# Bounds from the two-particle reduced Hamiltonian: 6 electrons in 5 orbitals of C₆ as a trigonal prism with edges of 1.45 Å

C₆, as a trigonal prism (4, 5, 6 above 1, 2, 3) with edges of 1.45 Å. We keep 6 electrons in 5 localized RHF/6-31G orbitals, and freeze the other 30. Filled in the mean field: 1 = p(C1) + sp(C2), 2 = p(C1) − sp(C3), 3 = sp(C5). Empty: 4 = sp(C1) − sp(C2) − sp(C4) + p(C5), 5 = sp(C1) + p(C3) − sp(C4) + sp(C6). Only the repulsion integrals that round to at least 20 millihartree in size are kept, and the mean field of the others is included in h.

H = Σ h_pq E_pq + ½ Σ (pq|rs) (E_pq E_rs − δ_qr E_ps), where E_pq = a†_p↑ a_q↑ + a†_p↓ a_q↓. It is defined by these rounded integrals, in units of 10 millihartree, with h_pq = h_qp and (pq|rs) = (qp|rs) = (rs|pq). Any others are zero.
h11 = −218, h22 = −213, h33 = −200, h44 = −168, h55 = −162, h12 = 6, h13 = 6, h14 = 4, h15 = −2, h23 = 5, h24 = 3, h25 = −2, h34 = 4
(11|11) = 49, (11|22) = 30, (11|33) = 26, (11|44) = 33, (11|55) = 27, (22|22) = 49, (22|33) = 24, (22|44) = 28, (22|55) = 34, (33|33) = 48, (33|44) = 34, (33|55) = 28, (44|44) = 38, (44|55) = 32, (55|55) = 38
(14|14) = 6, (23|23) = 2, (24|24) = 2, (25|25) = 6, (34|34) = 6, (35|35) = 2
(11|14) = −9, (11|15) = 2, (11|34) = −3, (22|13) = −2, (22|24) = −3, (22|25) = 8, (22|34) = −4, (22|35) = 2, (33|14) = 2, (33|25) = −3, (33|34) = 8, (33|35) = −3, (44|25) = −3, (55|13) = −2, (55|14) = 3, (55|34) = −3
(24|25) = −2, (34|35) = −2

Proved bounds are rounded outwards, and the gaps between them come from the printed numbers. Means, estimates and other approximate numbers below are rounded one at a time, so a list of them can miss its exact total in the last digit, and one that shows as zero may just be small. The bounds and gains that are used to compare choices come from unrounded coefficients, so a proof with rounded ones can differ from them. Choices that are combined are tuned again together, so their gains do not simply add.

The aim is to bound the lowest energy E of 6 electrons from below, with a proof that diagonalizes only a two-particle matrix.

## A trial state

H is small enough to diagonalize numerically, so we use the ground state and its energy to choose a short trial state, allowing up to nine configurations and 36 determinants in all. For an upper bound, mix these configurations, where |220↑↓⟩ means a†_1↑ a†_1↓ a†_2↑ a†_2↓ a†_4↑ a†_5↓ acting on the vacuum, and so on:
φ1 = |22200⟩
φ2 = |22020⟩
φ3 = |20202⟩
φ4 = |02220⟩
φ5 = |220↑↓⟩ − |220↓↑⟩
φ6 = |↑22↓0⟩ − |↓22↑0⟩
φ7 = |202↑↓⟩ − |202↓↑⟩
φ8 = |22↑↓0⟩ − |22↓↑0⟩
The determinant |22200⟩ has the energy −2·218 − 2·213 − 2·200 + 49 + 49 + 48 + 4·30 + 4·26 + 4·24 − 2·2 = −800. By the Slater–Condon rules, the lower triangle of ⟨φi|H + 800|φj⟩ is
φ1: 0
φ2: 6, 86
φ3: 6, 0, 95
φ4: 6, 0, 0, 97
φ5: −4, 4, 0, 0, 176
φ6: −2, 0, 0, 16, 0, 88
φ7: −4, 0, 4, 0, 4, 0, 194
φ8: −4, −20, 0, 0, 8, −4, 0, 80
Take ψ = 50 φ1 − 3 φ2 − 3 φ3 − 3 φ4 + φ5 + 2 φ6 + φ7 + 2 φ8. Then ⟨ψ|H + 800|ψ⟩ = −3848 and ⟨ψ|ψ⟩ = 2547, so E ≤ −800 − 3848/2547 ≤ −801.51.

## Putting every pair in the lowest pair state

Each of N particles belongs to N − 1 pairs, so H is the sum over all pairs of M/(N − 1), where M = h(1) + h(2) + (N − 1) v(1, 2) is Coleman's reduced Hamiltonian for two particles, and v is the repulsion. If M's lowest eigenvalue is m, then M − m is a sum of projectors on pair states, each of which contributes the square of an operator that removes a pair. There are N(N − 1)/2 pairs, so E ≥ N m/2.

Write s12 for the singlet pair state of orbitals 1 and 2, t12 for their triplets, and so on. The diagonal of M is 2 h_pp + (N − 1)(pp|pp) for s_pp, and h_pp + h_qq + (N − 1)((pp|qq) ± (pq|pq)) for s_pq and t_pq. All eigenvalues below include the off-diagonal elements too, and were bounded in exact arithmetic.

With N = 6 electrons, the diagonal is
s11 −191, s12 −281, s13 −288, s14 −191, s15 −245, s22 −181, s23 −283, s24 −231, s25 −175, s33 −160, s34 −168, s35 −212, s44 −146, s45 −170, s55 −134
t12 −281, t13 −288, t14 −251, t15 −245, t23 −303, t24 −251, t25 −235, t34 −228, t35 −232, t45 −170
Its lowest singlet and triplet eigenvalues are at least −298.63 and −314.12, so E ≥ −3·314.12 = −942.36.

The same can be done with the 4 holes. The completely filled state has the energy −564. Holes repel each other as electrons do, and their one-particle matrix is minus the Fock matrix of that state, h′_pq = −h_pq − Σ_r (2 (pq|rr) − (pr|rq)):
h′11 = −57, h′22 = −58, h′33 = −62, h′44 = −110, h′55 = −110, h′12 = −6, h′13 = 2, h′14 = −5, h′23 = −5, h′25 = 6, h′34 = 8, h′35 = −1, h′45 = −4

With N = 4 holes, the diagonal is
s11 33, s12 −25, s13 −41, s14 −50, s15 −86, s22 31, s23 −42, s24 −78, s25 −48, s33 20, s34 −52, s35 −82, s44 −106, s45 −124, s55 −106
t12 −25, t13 −41, t14 −86, t15 −86, t23 −54, t24 −90, t25 −84, t34 −88, t35 −94, t45 −124
Its lowest singlet and triplet eigenvalues are at least −127.93 and −124.79, so E ≥ −564 − 2·127.93 = −819.86.

Holes do better, so go on with holes. The bound is still about 18.4 below the upper bound.

## Limits on how the pairs can be distributed

From now on let s12 and t12 also stand for the mean numbers of hole pairs in those states, and n1 for the mean number of holes in orbital 1. Counting pairs gives 3 n1 = 2 s11 + Σ_q (s1q + t1q), over q ≠ 1. The bound lets all 6 pairs sit in one state, which fermions can't do. None of these quantities can be negative:
- 3 − Σ s, summed over all singlet states, which is half the excess of the total spin squared over its least value.
- 1 − n_p + s_pp, 2 − n_p − n_q + 2 s_pq and 6 − 3 n_p − 3 n_q + 2 t_pq, from squaring the operators that add a pair of holes (the D condition).
- n_p − 2 s_pp, n_p + s_pq − t_pq and 3 n_p − 3 s_pq − t_pq, from squaring the operators that flip a spin in p, or move a particle from p to q without or with a spin matrix (the G condition).
Subtracting any positive multiples of them from H only lowers it, and changes only the diagonal of M and a constant. Subtracting x s_pq or x t_pq lowers that element by 3x, and subtracting x n_p lowers each element by x for each of its particles in p.

Optimizing all 71 quantities together shows that they could raise the bound to about −810.51 (computed, not proved), and we look for a short proof that comes close to that. We add a few quantities at a time, and stop when the rest would close little of the gap to the upper bound.

## Round 1

The bound so far would be reached by about these numbers of pairs, after sharing out any under 0.1 among the rest:
s44 = 0.38, s45 = 5.31, s55 = 0.31
They imply n ≈ (0.00, 0.00, 0.00, 2.02, 1.98), against (0.01, 0.01, 0.01, 1.98, 1.99) in ψ. That puts more than two holes in orbital 4. By itself a quantity can help only if it is negative for these numbers, and it can be used most heavily if it is nearly zero in ψ. Each table has a selection of the quantities not yet subtracted. Of those that are clearly negative, it has up to seven that are most negative compared with their effect on M, and any with Σ s. Of those that are clearly positive, it has the one that is smallest in ψ. The last column is what each quantity would add alone, with the best multiples (computed, not proved).

| quantity | for these numbers | in ψ | gain |
| --- | --- | --- | --- |
| 3 − Σ s | −3.00 | 0.00 | 3.1 |
| 1 − n4 + s44 | −0.64 | 0.01 | 1.9 |
| 1 − n5 + s55 | −0.67 | 0.00 | 2.5 |
| n5 − 2 s55 | 1.36 | 0.00 | 0.0 |
| 6 − 3 n1 − 3 n4 + 2 t14 | −0.07 | 0.04 | 0.0 |
| 6 − 3 n4 − 3 n5 + 2 t45 | −6.00 | 0.00 | 3.1 |
| 3 n4 − 3 s45 − t45 | −9.86 | 0.02 | 6.2 |
| 3 n5 − 3 s45 − t45 | −10.00 | 0.06 | 6.2 |

Optimizing these together, and leaving out those that add little, leads us to subtract
4.7(1 − n4 + s44) + 7.3(1 − n5 + s55) + 1.5(6 − 3 n4 − 3 n5 + 2 t45)

This leaves the constant 21 to pay, and the diagonal of M becomes
s11 33, s12 −25, s13 −41, s14 −40.8, s15 −74.2, s22 31, s23 −42, s24 −68.8, s25 −36.2, s33 20, s34 −42.8, s35 −70.2, s44 −101.7, s45 −103, s55 −104.3
t12 −25, t13 −41, t14 −76.8, t15 −74.2, t23 −54, t24 −80.8, t25 −72.2, t34 −78.8, t35 −82.2, t45 −112
Its lowest singlet and triplet eigenvalues are at least −112.79 and −112.83, so E ≥ −564 − 2·112.83 − 21 = −810.66.

## Where the slack is

As we saw, all the quantities together give about −810.51. They only change the diagonal of M. The full D, Q and G conditions, whose squares also mix different orbitals, would give about −801.72 with the same limit on the spin (both computed, not proved).

The lower bound is at most 9.15 below the upper bound. Evaluating each nonnegative part in ψ shows where that slack lies.

| part | slack |
| --- | --- |
| 4.7(1 − n4 + s44) | 0.03 |
| 7.3(1 − n5 + s55) | 0.03 |
| 1.5(6 − 3 n4 − 3 n5 + 2 t45) | 0.00 |
| the pairs above the lowest eigenvalue of M | 9.09 |

## Result

So −810.66 ≤ E ≤ −801.51 is proved for this Hamiltonian. The window is 9.15 wide (about 92 millihartree). Diagonalizing in floating point gives E ≈ −801.70, which isn't part of the proof.

# The same method for 7 electrons in 5 orbitals of the radical CC[CH]S[SiH3]

The radical C₃H₉SSi (SMILES CC[CH]S[SiH3], with its heavy atoms numbered from the left). Bond lengths in Å: C2–C3 1.48. We keep 7 electrons in 5 localized ROHF/6-31G orbitals of the doublet, and freeze the other 50. Filled in the mean field: 1 = σ(C2–C3), 2 = sp(S), 3 = p(S). Half filled: 4 = p(C3). Empty: 5 = σ*(C2–C3).

H = Σ h_pq E_pq + ½ Σ (pq|rs) (E_pq E_rs − δ_qr E_ps), where E_pq = a†_p↑ a_q↑ + a†_p↓ a_q↓. It is defined by these rounded integrals, in units of 10 millihartree, with h_pq = h_qp and (pq|rs) = (qp|rs) = (rs|pq). Any others are zero.
h11 = −280, h22 = −264, h33 = −238, h44 = −225, h55 = −178, h12 = 4, h13 = 3, h15 = 22, h23 = 1, h24 = 2, h34 = −6, h45 = −1
(11|11) = 70, (11|22) = 20, (11|33) = 24, (11|44) = 45, (11|55) = 64, (22|22) = 57, (22|33) = 43, (22|44) = 25, (22|55) = 21, (33|33) = 44, (33|44) = 29, (33|55) = 24, (44|44) = 51, (44|55) = 44, (55|55) = 63
(14|14) = 4, (15|15) = 15, (23|23) = 7, (24|24) = 1, (34|34) = 4, (45|45) = 3
(11|14) = −1, (11|15) = −1, (11|23) = −1, (11|24) = −2, (11|25) = 2, (11|34) = 6, (11|35) = 1, (11|45) = −1, (22|15) = −3, (22|24) = 2, (22|25) = −2, (22|34) = −5, (22|35) = −1, (22|45) = 1, (33|15) = −3, (33|23) = 1, (33|25) = −1, (33|34) = −4, (33|35) = −1, (33|45) = 1, (44|12) = −1, (44|14) = 2, (44|15) = −10, (44|23) = −1, (44|24) = −2, (44|25) = 1, (44|34) = 7, (44|35) = 1, (55|14) = −1, (55|23) = −1, (55|24) = −2, (55|25) = 2, (55|34) = 6, (55|35) = 1, (55|45) = −1
(12|15) = 1, (13|14) = 1, (13|45) = −1, (14|15) = −1, (14|35) = −1, (14|45) = −3, (15|24) = 1, (15|34) = −2, (15|45) = −1, (23|24) = −2, (23|25) = −1, (24|34) = −1, (34|35) = 1, (35|45) = 1

The aim is to bound the lowest energy E of 7 electrons from below, with a proof that diagonalizes only a two-particle matrix.

## A trial state

H is small enough to diagonalize numerically, so we use the ground state and its energy to choose a short trial state, allowing up to nine configurations and 36 determinants in all. For an upper bound, mix these configurations, where |222↑0⟩ means a†_1↑ a†_1↓ a†_2↑ a†_2↓ a†_3↑ a†_3↓ a†_4↑ acting on the vacuum, and so on:
φ1 = |222↑0⟩
φ2 = |022↑2⟩
φ3 = |↑22↑↓⟩ − 2|↑22↓↑⟩ + |↓22↑↑⟩
φ4 = |2↑220⟩
The determinant |222↑0⟩ has the energy −2·280 − 2·264 − 2·238 − 225 + 70 + 57 + 44 + 4·20 + 4·24 + 2·45 + 4·43 + 2·25 + 2·29 − 4 − 2·7 − 1 − 4 = −1095. By the Slater–Condon rules, the lower triangle of ⟨φi|H + 1095|φj⟩ is
φ1: 0
φ2: 15, 200
φ3: 9, −9, 537
φ4: 2, 0, 0, 54
Take ψ = 50 φ1 − 4 φ2 − φ3 − 2 φ4. Then ⟨ψ|H + 1095|ψ⟩ = −3419 and ⟨ψ|ψ⟩ = 2526, so E ≤ −1095 − 3419/2526 ≤ −1096.35.

## Putting every pair in the lowest pair state

All eigenvalues below include the off-diagonal elements too, and were bounded in exact arithmetic.

With N = 7 electrons, the diagonal is
s11 −140, s12 −424, s13 −374, s14 −211, s15 16, s22 −186, s23 −202, s24 −333, s25 −316, s33 −212, s34 −265, s35 −272, s44 −144, s45 −121, s55 22
t12 −424, t13 −374, t14 −259, t15 −164, t23 −286, t24 −345, t25 −316, t34 −313, t35 −272, t45 −157
Its lowest singlet and triplet eigenvalues are at least −425.99 and −425.35, so E ≥ −3.5·425.99 = −1490.965.

The same can be done with the 3 holes. The completely filled state has the energy −797. Holes repel each other as electrons do, and their one-particle matrix is minus the Fock matrix of that state, h′_pq = −h_pq − Σ_r (2 (pq|rr) − (pr|rq)):
h′11 = −77, h′22 = −3, h′33 = −35, h′44 = −100, h′55 = −173, h′12 = −2, h′13 = −3, h′15 = 8, h′23 = 3, h′24 = 6, h′25 = −3, h′34 = −11, h′35 = −3

With N = 3 holes, the diagonal is
s11 −14, s12 −40, s13 −64, s14 −79, s15 −92, s22 108, s23 62, s24 −51, s25 −134, s33 18, s34 −69, s35 −160, s44 −98, s45 −179, s55 −220
t12 −40, t13 −64, t14 −95, t15 −152, t23 34, t24 −55, t25 −134, t34 −85, t35 −160, t45 −191
Its lowest singlet and triplet eigenvalues are at least −225.52 and −191.58, so E ≥ −797 − 1.5·225.52 = −1135.28.

Holes do better, so go on with holes. The bound is still about 38.9 below the upper bound.

## Limits on how the pairs can be distributed

From now on let s12 and t12 also stand for the mean numbers of hole pairs in those states, and n1 for the mean number of holes in orbital 1. Counting pairs gives 2 n1 = 2 s11 + Σ_q (s1q + t1q), over q ≠ 1. The bound lets all 3 pairs sit in one state, which fermions can't do. None of these quantities can be negative:
- 1.5 − Σ s, summed over all singlet states, which is half the excess of the total spin squared over its least value.
- 1 − n_p + s_pp, 2 − n_p − n_q + 2 s_pq and 6 − 3 n_p − 3 n_q + 2 t_pq, from squaring the operators that add a pair of holes (the D condition).
- n_p − 2 s_pp, n_p + s_pq − t_pq and 3 n_p − 3 s_pq − t_pq, from squaring the operators that flip a spin in p, or move a particle from p to q without or with a spin matrix (the G condition).
Subtracting x s_pq or x t_pq lowers that element by 2x, and subtracting x n_p lowers each element by x for each of its particles in p.

Optimizing all 71 quantities together shows that they could raise the bound to about −1100.76 (computed, not proved), and we look for a short proof that comes close to that.

## Round 1

The bound so far would be reached by about these numbers of pairs, after sharing out any under 0.1 among the rest:
s55 = 3
They imply n ≈ (0.00, 0.00, 0.00, 0.00, 3.00), against (0.02, 0.00, 0.00, 1.00, 1.98) in ψ. That puts more than two holes in orbital 5. The last column is what each quantity would add alone, with the best multiples (computed, not proved).

| quantity | for these numbers | in ψ | gain |
| --- | --- | --- | --- |
| 1.5 − Σ s | −1.50 | 0.00 | 25.5 |
| 1 − n4 + s44 | 1.00 | 0.00 | 0.0 |
| n5 − 2 s55 | −3.00 | 0.00 | 33.4 |
| 2 − n1 − n5 + 2 s15 | −1.00 | 0.00 | 22.0 |
| 6 − 3 n1 − 3 n5 + 2 t15 | −3.00 | 0.00 | 33.5 |
| 2 − n2 − n5 + 2 s25 | −1.00 | 0.02 | 19.3 |
| 6 − 3 n2 − 3 n5 + 2 t25 | −3.00 | 0.05 | 32.1 |
| 2 − n3 − n5 + 2 s35 | −1.00 | 0.02 | 13.7 |

Optimizing these together, and leaving out those that add little, leads us to subtract
11.6(6 − 3 n1 − 3 n5 + 2 t15)

This leaves the constant 69.6 to pay, and the diagonal of M becomes
s11 55.6, s12 −5.2, s13 −29.2, s14 −44.2, s15 −22.4, s22 108, s23 62, s24 −51, s25 −99.2, s33 18, s34 −69, s35 −125.2, s44 −98, s45 −144.2, s55 −150.4
t12 −5.2, t13 −29.2, t14 −60.2, t15 −128.8, t23 34, t24 −55, t25 −99.2, t34 −85, t35 −125.2, t45 −156.2
Its lowest singlet and triplet eigenvalues are at least −156.82 and −156.79, so E ≥ −797 − 1.5·156.82 − 69.6 = −1101.83.

## Round 2

The bound so far would be reached by about these numbers of pairs, after sharing out any under 0.1 among the rest:
s55 = 1.03, t45 = 1.97
They imply n ≈ (0.00, 0.00, 0.00, 0.99, 2.02).

| quantity | for these numbers | in ψ | gain |
| --- | --- | --- | --- |
| 1.5 − Σ s | 0.47 | 0.00 | 0.0 |
| n5 − 2 s55 | −0.05 | 0.00 | 0.0 |
| 6 − 3 n2 − 3 n5 + 2 t25 | −0.05 | 0.05 | 0.0 |
| 6 − 3 n3 − 3 n5 + 2 t35 | −0.05 | 0.05 | 0.0 |
| 2 − n4 − n5 + 2 s45 | −1.00 | 0.01 | 0.8 |
| n4 + s45 − t45 | −0.99 | 0.01 | 0.8 |

Optimizing these together with the ones subtracted earlier, and leaving out those that add little, leads us to subtract, in all,
24.6(1.5 − Σ s) + 13.9(n4 + s45 − t45)

This leaves the constant 36.9 to pay, and the diagonal of M becomes
s11 35.2, s12 9.2, s13 −14.8, s14 −43.7, s15 −42.8, s22 157.2, s23 111.2, s24 −15.7, s25 −84.8, s33 67.2, s34 −33.7, s35 −110.8, s44 −76.6, s45 −171.5, s55 −170.8
t12 −40, t13 −64, t14 −108.9, t15 −152, t23 34, t24 −68.9, t25 −134, t34 −98.9, t35 −160, t45 −177.1
Its lowest singlet and triplet eigenvalues are at least −177.92 and −177.92, so E ≥ −797 − 1.5·177.92 − 36.9 = −1100.78.

## Where the slack is

As we saw, all the quantities together give about −1100.76. They only change the diagonal of M. The full D, Q and G conditions, whose squares also mix different orbitals, would give about −1096.61 with the same limit on the spin (both computed, not proved).

The lower bound is at most 4.43 below the upper bound.

| part | slack |
| --- | --- |
| 24.6(1.5 − Σ s) | 0.00 |
| 13.9(n4 + s45 − t45) | 0.14 |
| the pairs above the lowest eigenvalue of M | 4.29 |

## Result

So −1100.78 ≤ E ≤ −1096.35 is proved for this Hamiltonian. The window is 4.43 wide (about 44 millihartree). Diagonalizing in floating point gives E ≈ −1096.50, which isn't part of the proof.